Stability against breakup of a negative biexciton with hole mass 2 and electron masses 10, 1 and 1

Five point charges move in continuous three-dimensional space, with H = Σ pᵢ²/2mᵢ + Σᵢ<ⱼ qᵢqⱼ/rᵢⱼ and ħ = 1. Particles 1 to 5 have charges −1, +1, +1, −1, −1 and masses 10, 2, 2, 1, 1. E is the bottom of the spectrum, at zero total momentum, with identical particles symmetric in space. Labels such as 12 name groups of particles. Is there a bound state, and by how much?

All bounds are rounded outwards (lower ones down, upper ones up). Percentages come from the printed numbers and, except the first trial function's, are rounded down.

By the HVZ theorem the continuum starts at the lowest breakup into two fragments. A trial energy proves binding only against lower bounds on those. A fragment with no attraction counts as 0, and a pair with attraction −g/r and ν = 1/mᵢ + 1/mⱼ has −g²/(2ν). Triples are bounded below by a verified local energy (Barta) or by their pairs, and quadruples by a splitting into triples or by H₂'s clamped-nuclei curve. Upper bounds come from Gaussians or from their own breakups. Rounded outwards:
12, 13: g = 1, ν = 0.6, energy [−0.83334, −0.83333]
24, 25, 34, 35: g = 1, ν = 1.5, energy [−0.33334, −0.33333]
123: [−0.87788, −0.87298], at least 4.7% below its pair 12
124, 125, 134, 135: [−0.83475, −0.83333], not shown to be below its pair 12
234, 235: [−0.35441, −0.35268], at least 5.8% below its pair 24
245, 345: [−0.35044, −0.34837], at least 4.5% below its pair 24
1234, 1235: [−1.36919, −1.21281]
1245, 1345: [−0.83649, −0.83333]
2345: [−0.76020, −0.69142]

The breakups, up to symmetry, are:
fragments | their charges | energy
1234 + 5 | 0, −1 | [−1.36919, −1.21281]
245 + 13 | −1, 0 | [−1.18378, −1.18170]
124 + 35 | −1, 0 | [−1.16809, −1.16666]
123 + 45 | +1, −2 | [−0.87788, −0.87298]
1245 + 3 | −2, +1 | [−0.83649, −0.83333]
2345 + 1 | 0, −1 | [−0.76020, −0.69142]
234 + 15 | +1, −2 | [−0.35441, −0.35268]
145 + 23 | −3, +2 | 0
The lowest is 1234 + 5.

A first trial function is exp(−Σ aᵢⱼrᵢⱼ²), with a₁₂ = a₁₃ = 0.34, a₂₄ = a₂₅ = a₃₄ = a₃₅ = 0.024 and the rest zero. Its kinetic energy is (3/2)Σaν ≈ (3/2)(2 × 0.34 × 0.6 + 4 × 0.024 × 1.5) ≈ 0.828. Each ⟨1/r⟩ is √(8/(πΩ)), where Ω is the pair's resistance in a network of conductances aᵢⱼ: Ω₁₂ = Ω₁₃ = 2.759, Ω₁₄ = Ω₁₅ = 22.30, Ω₂₃ = 5.155, Ω₂₄ = Ω₂₅ = Ω₃₄ = Ω₃₅ = 22.12, Ω₄₅ = 41.67. The potential energy is −2 × 0.9607 + 2 × 0.3379 + 0.7028 − 4 × 0.3393 + 0.2472 ≈ −1.653. The total, about −0.825, is 40% short of −1.36919.

Sums of such Gaussians, symmetrized and with every aᵢⱼ locally optimized as a random search adds terms, under a growing cap on their widths, give in ball arithmetic the upper bounds U. Margins are relative, and rounded down.
Gaussians | U | margin below −1.36919 | below −1.21281 (no proof) | seconds
1 | −1.023 | −25.3% | −15.7% | 0.03
4 | −1.174 | −14.3% | −3.21% | 0.09
12 | −1.217 | −11.2% | 0.345% | 0.5
35 | −1.23144 | −10.1% | 1.53% | 1.4
100 | −1.23459 | −9.84% | 1.79% | 5.5
300 | −1.23518 | −9.79% | 1.84% | 36

The best U is 0.022 below the fragments' own upper bound, but two upper bounds prove nothing. Binding stays unproved until 1234 + 5 can be shown to lie above −1.23518. A separate splitting of H into triples gives E ≥ −1.7801, so the binding energy is at most 0.568.

In the last trial state (⟨1/r⟩ is rounded so as to raise the energy, and ⟨r⟩ is uncertified):
pairs | qᵢqⱼ | ⟨1/r⟩ | ⟨r⟩ | ⟨r⟩ of the pair alone
12, 13 | −1 | 1.1664 | 1.52 | 0.900
14, 15 | +1 | 0.35919 | 4.07 | –
23 | +1 | 0.56750 | 2.35 | –
24, 25, 34, 35 | −1 | 0.41029 | 3.98 | 2.25
45 | +1 | 0.21794 | 6.01 | –